19 strictly correlated electrons in a dome-shaped dot with an exponential core

In the continuous plane, 19 electrons have a density ρ that is the sum of a part ∝ exp(−2r), holding 1, and a part ∝ (1 − r²/16)² for r < 4, holding 18. Pairs at distance d repel with w = 1/d − 1/√(d² + 16). V is the least mean repulsion of any plan, a joint distribution of the 19 positions with density ρ.

Bounds on V are rounded outwards (lower ones down, upper ones up), and percentages come from the printed numbers unless stated otherwise.

A first bound uses only ∫r²ρ = 1·1.5 + 18·4 = 73.5. As Σ_{i<j} d² = 19Σ|r_i|² − |Σr_i|², the mean d² of the 171 pairs is at most (1/9)·73.5 ≈ 8.17, and since w is falling and convex in d², V is at least 171 times w at that d²: V ≥ 25.0.

Upper bounds. The mean number N(r) within r is 1, 2, … at r = 0.476, 0.698, 0.878, 1.04, 1.18, 1.32, 1.45, 1.58, 1.71, 1.83, 1.96, 2.09, 2.22, 2.37, 2.52, 2.69, 2.89, 3.15. Cut ρ into 1900 thin annuli of equal weight, deal them into 100 equally likely configurations, optimize each one's angles and rotate it at random. Placing electrons at N(r) = t, 1 + t, 2 + t, … for 0 < t < 1 gives V ≤ 45.657, the zigzag t, 2 − t, 2 + t, 4 − t, 4 + t, … gives 45.558, and annealing the deal gives 45.500 (14 s).

Lower bounds. Suppose w ≥ g = u(r) + u(r′) + Σ_{l≤L} K_l(r, r′) cos lθ at all radii and mutual angles θ, where each kernel K_l is positive semidefinite. Summed over all pairs and self-pairs, its term is a sum of squared multipole moments, which average at least those of ρ (zero for l > 0). So V ≥ 18∫ρu + ½∬ρρK₀ − ½Σ∫ρK_l(r, r). A semidefinite program finds g in 20 radial splines, and interval arithmetic checks it everywhere, lowering it slightly where needed. Gaps to the best plan are relative to its repulsion:
L | unknowns | V ≥ | gap | time | g at r = r′ = 1.8
0 | 210 | 22.456 | 51% | 5 s | 0.092
1 | 420 | 34.889 | 23% | 8 s | 0.181 + 0.143 cos θ
2 | 630 | 40.615 | 11% | 7 s | 0.246 + 0.239 cos θ + 0.085 cos 2θ
3 | 840 | 43.303 | 4.8% | 8 s | 0.291 + 0.310 cos θ + 0.141 cos 2θ + 0.051 cos 3θ
4 | 1050 | 44.542 | 2.1% | 11 s | 0.324 + 0.361 cos θ + 0.184 cos 2θ + 0.085 cos 3θ + 0.030 cos 4θ
6 | 1470 | 45.349 | 0.33% | 18 s | 0.363 + 0.426 cos θ + 0.238 cos 2θ + 0.129 cos 3θ + 0.065 cos 4θ + 0.029 cos 5θ + 0.009 cos 6θ
8 | 1890 | 45.438 | 0.14% | 26 s | 0.376 + 0.447 cos θ + 0.257 cos 2θ + 0.145 cos 3θ + 0.078 cos 4θ + 0.039 cos 5θ + 0.017 cos 6θ + 0.006 cos 7θ + 0.001 cos 8θ
12 | 2730 | no gain | 0.14% | 58 s | 0.375 + 0.447 cos θ + 0.256 cos 2θ + 0.145 cos 3θ + 0.078 cos 4θ + 0.039 cos 5θ + 0.017 cos 6θ + 0.006 cos 7θ + 0.001 cos 8θ
Terms of g under 0.0005 in size are left out.

So 45.438 ≤ V ≤ 45.500. What follows is uncertified. In the best plan, multipole fluctuations account for 2% of the unrounded gap (l = 0), 8% (l = 1), 3% (l = 2), 4% (l = 3) and 3% (l = 5). The rest is any other l, w − g on the plan's pairs, and discretization.

The bound's derivative approximates the Kantorovich potential v = δV/δρ; a trap −v would balance the repulsion. The last three columns are averages over the best plan, for an electron at r and for the count within r:
r | N(r) | ρ | v − v(3.5) | outward force | distance to nearest neighbour | count's variance
0.2 | 0.20 | 1.5 | 6.43 | 0.54 | 0.90 | 0.2
0.36 | 0.60 | 1.4 | 6.30 | 0.95 | 0.91 | 0.2
0.8 | 2.55 | 1.1 | 5.64 | 1.8 | 0.92 | 0.4
1.1 | 4.43 | 0.99 | 5.03 | 2.2 | 0.93 | 0.5
1.4 | 6.61 | 0.87 | 4.35 | 2.4 | 1.0 | 0.2
1.6 | 8.16 | 0.78 | 3.86 | 2.5 | 1.1 | 0.5
1.9 | 10.53 | 0.66 | 3.11 | 2.6 | 1.1 | 0.4
2.2 | 12.83 | 0.53 | 2.36 | 2.4 | 1.2 | 0.2
2.4 | 14.23 | 0.45 | 1.89 | 2.3 | 1.3 | 0.9
2.8 | 16.59 | 0.28 | 1.06 | 1.9 | 1.5 | 0.6
3.3 | 18.40 | 0.11 | 0.253 | 1.4 | 1.7 | 0.2
3.5 | 18.76 | 0.060 | 0 | 1.2 | 1.9 | 0.2

How closely the rounded series for g follow w at r = r′ = 1.8 (rounded and not yet lowered, they can slightly exceed it):
θ | w | L = 1 | L = 2 | L = 4 | L = 8
15° | 1.880 | 0.319 | 0.550 | 0.907 | 1.180
30° | 0.830 | 0.305 | 0.495 | 0.714 | 0.796
45° | 0.489 | 0.282 | 0.415 | 0.489 | 0.489
60° | 0.328 | 0.253 | 0.323 | 0.313 | 0.326
75° | 0.237 | 0.218 | 0.234 | 0.213 | 0.237
90° | 0.182 | 0.181 | 0.161 | 0.170 | 0.181
105° | 0.147 | 0.144 | 0.111 | 0.146 | 0.147
120° | 0.124 | 0.110 | 0.084 | 0.122 | 0.124
150° | 0.099 | 0.057 | 0.082 | 0.088 | 0.100
180° | 0.092 | 0.038 | 0.092 | 0.092 | 0.092

Each program's dual is a relaxed pair distribution. In any plan 19 + 2⟨Σ_{i<j} cos lθ⟩ is a mean square, but these distributions need to keep it nonnegative only for l ≤ L:
l | L = 1 | L = 2 | L = 4 | L = 8 | plan
1 | 0.1 | 0.3 | 0.05 | 0.1 | 0.1
2 | −314 | 0.3 | 1.2 | 0.4 | 0.3
3 | 71 | −299 | 1.1 | 4 | 4
4 | 335 | 88 | 4 | 2.2 | 2.2
5 | −64 | 45 | −244 | 0.9 | 1.2
6 | −269 | 293 | 105 | 23 | 26